Two-orbital bosons with pair exchange on the dimerized chain at filling 1

Each site of the infinite dimerized chain (odd and even bonds alternate) holds any number of bosons a and b, with n = n_a + n_b. A site has 1 odd bond and 1 even bond.
H = −Σ_odd K_ij − ¼ Σ_even K_ij + Σ u_i, with K_ij = a_i†a_j + b_i†b_j + h.c. and u = (3/2)n(n − 1) − ½(a†² + b†²)(a² + b²).
Bound e, the lowest energy per site at mean density ⟨n⟩ = 1.

Bounds and percentage ranges are rounded outwards (lower ends down, upper ends up). Gaps and other percentages come from the printed numbers.

Anderson's bound writes H as a sum of overlapping cluster Hamiltonians h, each at least its lowest level. Single bonds need no chemical potential here. Each h conserves N = Σ n, so small N can be diagonalized (levels at or near the minimum are rounded down, to certified floors). For the tail of large N, h is bounded by a sum of one-site floors, since ±K_ij ≤ n_i + n_j, and (a†² + b†²)(a² + b²) ≤ n² gives u ≥ −(3/2)n + n².
An odd bond has h = −K₁₂ + 0.8(u₁ + u₂). On |b, b⟩, |a, b⟩, |a, a⟩, |b², 0⟩, |ab, 0⟩, |a², 0⟩ (symmetrized) it is [0, 0, 0, −2, 0, 0; 0, 0, 0, 0, −2, 0; 0, 0, 0, 0, 0, −2; −2, 0, 0, 1.6, 0, −0.8; 0, −2, 0, 0, 2.4, 0; 0, 0, −2, −0.8, 0, 1.6]. For N = 0…4 the lowest levels are 0, −1, −1.6397, −1.361, −0.687. For whole n the floor is 0.8n² − 2.2n ≥ 2n − 5.4 on each end, so h ≥ 2N − 10.8, which is at least −0.8 from N = 5 on.
An even bond has 1/4 times the h of an odd bond.
So e ≥ 1/2 × (−1.6397) + 1/2 × (−0.41) ≥ −1.025.

For the star of bonds around a site, let h be 0.62u − 0.01n at the centre, plus 0.36u + 0.08n − 0.5K for its odd neighbour, plus 0.02u + 0.06n − 0.125K for its even neighbour. For N = 0…5 the lowest levels are 0, −0.483, −0.7603, −0.7603, −0.742, −0.664, and none is below −0.568 from there to N = 11. For whole n the floor is 0.62n² − 1.565n ≥ 0.3n − 1.25 on the centre, 0.36n² − 0.96n ≥ 0.3n − 1.08 on one tip and 0.02n² − 0.095n ≥ 0.3n − 1.95 on one tip, so h ≥ 0.3N − 4.28, which is at least −0.68 from N = 12 on. The stars add up to H with u replaced by u + 0.13n, so e ≥ −0.13 − 0.7603 ≥ −0.891.

Trial states bound e from above. The best Gutzwiller product of one-site states that was found has probabilities P(0), P(1), … ≈ 0.238, 0.543, 0.200, 0.018, 0.001, <0.001, … with a condensate amplitude of 0.91. From its unrounded amplitudes, on-site energy 0.3884 and hopping −1.04 give e ≤ −0.651. Products of clusters of 2 sites, holding all the odd bonds, give −0.791. Matrix-product states of bond dimension 2, 4 and 8 give −0.736, −0.818 and −0.832.

In the table, a cluster's bonds first have equal weights within a class, each with its share of its ends. Then each u, n and bond gets its own weight. The chemical potential is optimized for every entry. Sectors up to the listed N are certified one by one, on symmetric states, which hold the lowest level by Perron–Frobenius. Gaps from the reweighted bounds to −0.832 are relative to T = 1.06, the size of the hopping energy in the matrix-product state.
clusters | sites | N ≤ | states in the largest sector | e ≥ (equal) | e ≥ (reweighted) | gap | seconds
bonds | 2, 2 | 18 | 670 | −1.025 | −1.025 | 18% | 0.8
stars | 3 | 12 | 6188 | −0.896 | −0.891 | 5.6% | 2
4 consecutive sites | 4, 4 | 13 | 38760 | −0.890 | −0.874 | 4.0% | 17

Once averaged over the lattice's symmetries, a state has the same ⟨n⟩, ⟨u⟩ and ⟨K⟩ throughout each class, and reweighting exploits that. The optimum of the equally weighted 4 consecutive sites has these uncertified averages:
part | averages | its best share of the class's u or K
α: 2 sites of degree 1 | ⟨n⟩ = 1.02, ⟨u⟩ = 0.221 | 0.24
β: 2 sites of degree 2 | ⟨n⟩ = 0.98, ⟨u⟩ = 0.216 | 0.73
2 odd bonds α–β | ⟨K⟩ = 1.94 | 0.97
1 even bond β–β | ⟨K⟩ = 0.87 | 0.97
γ: 2 sites of degree 1 | ⟨n⟩ = 0.99, ⟨u⟩ = 0.238 | <0.01
δ: 2 sites of degree 2 | ⟨n⟩ = 1.01, ⟨u⟩ = 0.294 | 0.03
2 even bonds γ–δ | ⟨K⟩ = 1.61 | 0.03
1 odd bond δ–δ | ⟨K⟩ = 1.90 | 0.03
After reweighting, ⟨u⟩ = 0.237 to 0.252 on sites, ⟨K⟩ = 1.92 on odd bonds and ⟨K⟩ = 1.31 on even bonds. Leaving the weights of n, of u or of the bonds unoptimized gives −0.875, −0.880 or −0.884. With all weights free, also making equivalent sites agree on every P(n) up to n = 4 gives −0.873. Thus −0.873 ≤ e ≤ −0.832, and the Gutzwiller bound is too high by 17% to 21% of T.

With the hopping scaled by s, using reweighted stars:
s | e ≥ | Gutzwiller e ≤
1/4 | −0.113 (limited by the tail) | −0.015
1/2 | −0.344 (limited by the tail) | −0.177
3/4 | −0.610 (limited by the tail) | −0.400
5/4 | −1.179 | −0.918
3/2 | −1.472 | −1.195
2 | −2.069 | −1.769
As e is concave in s, the true hopping energy at s = 1 is at least (−2.069 + 0.832)/1 = −1.237 and at most (−0.832 + 0.344)/0.5 = −0.976.